Proving the ground-state spin of a seven-site cluster with 10 bonds as a hopping varies

The seven sites have one orbital each, and the 10 bonds are 1–2–3–4–5–6, 1–4, 1–6, 2–5, 3–7 and 5–7. The Hamiltonian is H = −t Σ hᵢⱼ + U Σ nᵢ↑nᵢ↓, where hᵢⱼ = Σσ (c†ᵢσ cⱼσ + h.c.) hops along a bond. Here t = 1 and U = 8, so energies are in units of t.

Let H(λ) be this Hamiltonian with the hopping on 1–2, 1–4, 2–3 and 3–4 multiplied by λ. E(S) is the finite model's lowest energy with four electrons and total spin S. Which spin is lowest at each point of 0.8 ≤ λ ≤ 1.6?

Lower bounds are rounded down, intervals where the spin is proved are rounded inwards, and those that contain a crossing outwards. Percentages come from the printed intervals.

Values on a grid prove nothing in between, but each E is a minimum of functions linear in λ, and so is concave. It therefore lies above the chord through any two lower bounds, between their points, and below the straight line ⟨H(λ)⟩ of any one trial state, whose slope is that state's hopping energy on the scaled bonds per unit λ. The lower bounds below come from verified Cholesky factorizations (the numbers of multiplets are 196 for S = 0 and 210 for S = 1; 0.1 s in all), and the lines from the lowest state at each point, rounded upwards.

λ | E(0) ≥ | line above E(0) | E(1) ≥ | line above E(1) | other spins ≥
0.8 | −5.4521 | −3.6757 − 2.2204λ | −5.3325 | −3.1617 − 2.7134λ | −4.0426
1.05 | −6.0489 | −3.3684 − 2.5527λ | −6.0419 | −2.9433 − 2.9508λ | −4.5386
1.07 | −6.1003 | −3.3404 − 2.5791λ | −6.1010 | −2.9256 − 2.9676λ | −4.5783
1.2 | −6.4467 | −3.1467 − 2.7498λ | −6.4936 | −2.8091 − 3.0703λ | −4.8367
1.6 | −7.6436 | −2.5079 − 3.2097λ | −7.7758 | −2.4546 − 3.3257λ | −5.6328

The lines above E(1) from λ = 1.2 and 1.6 meet at λ ≈ 1.38802, at a height of −7.0707. The nearest rival chord, under E(0), is at −7.0093 there and clears both ends too, so S = 1 on that whole interval. Between λ = 1.05 and 1.07, the chord under E(1) minus the line −3.3684 − 2.5527λ above E(0) goes from 0.006835 to −0.001211, which gives S = 0 from 1.05 up to 1.066. Between λ = 1.2 and 1.07, the chord under E(0) minus the line −2.8091 − 3.0703λ above E(1) goes from 0.04676 to −0.005979, which gives S = 1 from 1.2 down to 1.085. The points were chosen one at a time, each near the middle of a long stretch that was still open. Using every interval's chords and the lines from its two ends, they decide this much:

point added | proved | share of the range left open
0.8 and 1.6 | S = 0 on (0.8, 0.943); S = 1 on (1.375, 1.6) | 54%
1.2 | S = 0 on (0.8, 0.975); S = 1 on (1.12, 1.6) | 18%
1.05 | S = 0 on (0.8, 1.064); S = 1 on (1.075, 1.6) | 1.4%
1.07 | S = 0 on (0.8, 1.0674); S = 1 on (1.0685, 1.6) | 0.14%

The singlet and the triplet cross somewhere in 1.0674 ≤ λ ≤ 1.0685. At λ = 1.07 their lines' slopes are −2.5791 and −2.9676, so raising λ favours the triplet.